The best order of 5 unequal inverse-square repellers in a linear harmonic trap

5 classical particles move on the x axis: 2 of kind A (charge q = 1, trap energy 0.5x²), 2 of kind B (charge q = 3, trap energy 1.5x²) and 1 of kind C (charge q = 9, trap energy 4.5x²). A pair at distance r adds qq′/r². Find the order in the ground state, and enclose its energy E₀.

Bounds, including the cost of other orders, are rounded outwards (lower ones down, upper ones up), and the closest rival's energy down and its slack up. Percentages come from the printed bounds.

Clusters first. Write each trap energy as kx²/2. The k total 17, so Lagrange's identity bounds the trap energy below by Σ_pairs kk′r²/34, and each pair can be minimized alone.
pair | number | energy | best r | minimum
AA | 1 | (1/34)r² + 1/r² | 2.415 | 0.3430
AB | 4 | (3/34)r² + 3/r² | 2.415 | 1.0290
AC | 2 | (9/34)r² + 9/r² | 2.415 | 3.0870
BB | 1 | (9/34)r² + 9/r² | 2.415 | 3.0870
BC | 2 | (27/34)r² + 27/r² | 2.415 | 9.2609
So E₀ ≥ 32.24. The sum of a triple's three such pair energies has the minimum (certified as below) ABA 2.712 (×2), ACA 6.873 (×1), ABB 5.948 (×2), ACB 14.374 (×4), BCB 24.405 (×1). Each pair lies in 3 triples, and dividing the total by 3 gives E₀ ≥ 35.36. The 5 clusters of 4, divided by 3, give 39.21.

In a fixed order each pair energy is convex in x′ − x, so it lies above its tangent at trial positions, a constant force 2qq′/r³. The particles then decouple. With G the net force on one from the others, minimizing kx²/2 − Gx gives E ≥ E_trial − Σ (kx − G)²/(2k) for that whole order. Take ABCBA at −3.2, −1.9, 0, 1.9, 3.2. For each later particle, a row gives the distance, the pair energy and the force on that particle.
A₁ | 1.3, 1.7751, 2.731 | 3.2, 0.8789, 0.549 | 5.1, 0.1153, 0.045 | 6.4, 0.0244, 0.008
B₂ | 1.9, 7.4792, 7.873 | 3.8, 0.6233, 0.328 | 5.1, 0.1153, 0.045
C₃ | 1.9, 7.4792, 7.873 | 3.2, 0.8789, 0.549
B₄ | 1.3, 1.7751, 2.731
particle | G | kx | slack
A₁ | −3.333 | −3.2 | 0.0088
B₂ | −5.515 | −5.7 | 0.0057
C₃ | 0 | 0 | 0
B₄ | 5.515 | 5.7 | 0.0057
A₅ | 3.333 | 3.2 | 0.0088
The rows' pair energies sum to 2.7937 + 8.2178 + 8.3581 + 1.7751, and the trap adds 21.0700. The minimum for ABCBA is therefore in [42.185, 42.215].

trial for ABCBA | lower | upper | gap/E₀
equal spacing 1.6 from −3.2, matched to the equilibrium | 24 | 45 | 50%
equilibrium rounded to 0.1 | 42.185 | 42.215 | 0.071%
equilibrium rounded to 0.01 | 42.2048 | 42.2131 | 0.020%
equilibrium rounded to 0.001 | 42.212210 | 42.212275 | 0.00015%
Measured from the final upper bound, the cluster bounds leave 24%, 16% and 7.1%.

The closest rival, ABCAB, taken at −3.2, −1.9, 0, 1.5, 2.6, has the unbalanced forces −0.13, 0.208, 0.016, −0.503, 0.009, so it can't go below its energy less its slack, 43.245 − 0.143 = 43.102. Certifying all 16 orders (up to reflection) at their equilibria, in interval arithmetic, took 0.03 s.
rank | order | spacings | E, at least
1 | ABCBA | 1.32, 1.90, 1.90, 1.32 | 42.212268
2 | ABCAB | 1.32, 1.89, 1.47, 1.11 | 43.23
3 | AABCB | 0.93, 1.12, 1.82, 2.00 | 43.25
4 | AACBB | 0.98, 1.63, 1.79, 1.44 | 43.47
5 | ABACB | 1.28, 1.05, 1.42, 2.00 | 43.72
6 | ABBCA | 1.28, 1.35, 1.77, 1.88 | 44.03
7 | BACAB | 1.11, 1.47, 1.47, 1.11 | 44.26
8 | BAACB | 1.04, 0.74, 1.38, 1.99 | 45.25
9 | ACBAB | 1.88, 1.75, 1.00, 1.05 | 45.42
10 | ACABB | 1.87, 1.37, 0.98, 1.40 | 45.52
11 | AABBC | 0.92, 1.09, 1.29, 1.75 | 46.70
12 | ABBAC | 1.27, 1.31, 0.96, 1.36 | 47.45
13 | ABABC | 1.26, 0.98, 0.96, 1.73 | 47.56
14 | BABAC | 1.03, 0.97, 0.95, 1.35 | 48.93
15 | BAABC | 1.01, 0.70, 0.93, 1.72 | 49.31
16 | BBAAC | 1.37, 0.92, 0.68, 1.31 | 49.59
The first equilibrium's energy is at most 42.212269. So 42.212268 ≤ E₀ ≤ 42.212269, and the ground state is ABCBA. Any inequivalent order costs at least 1.0 more, about 2.4% of E₀.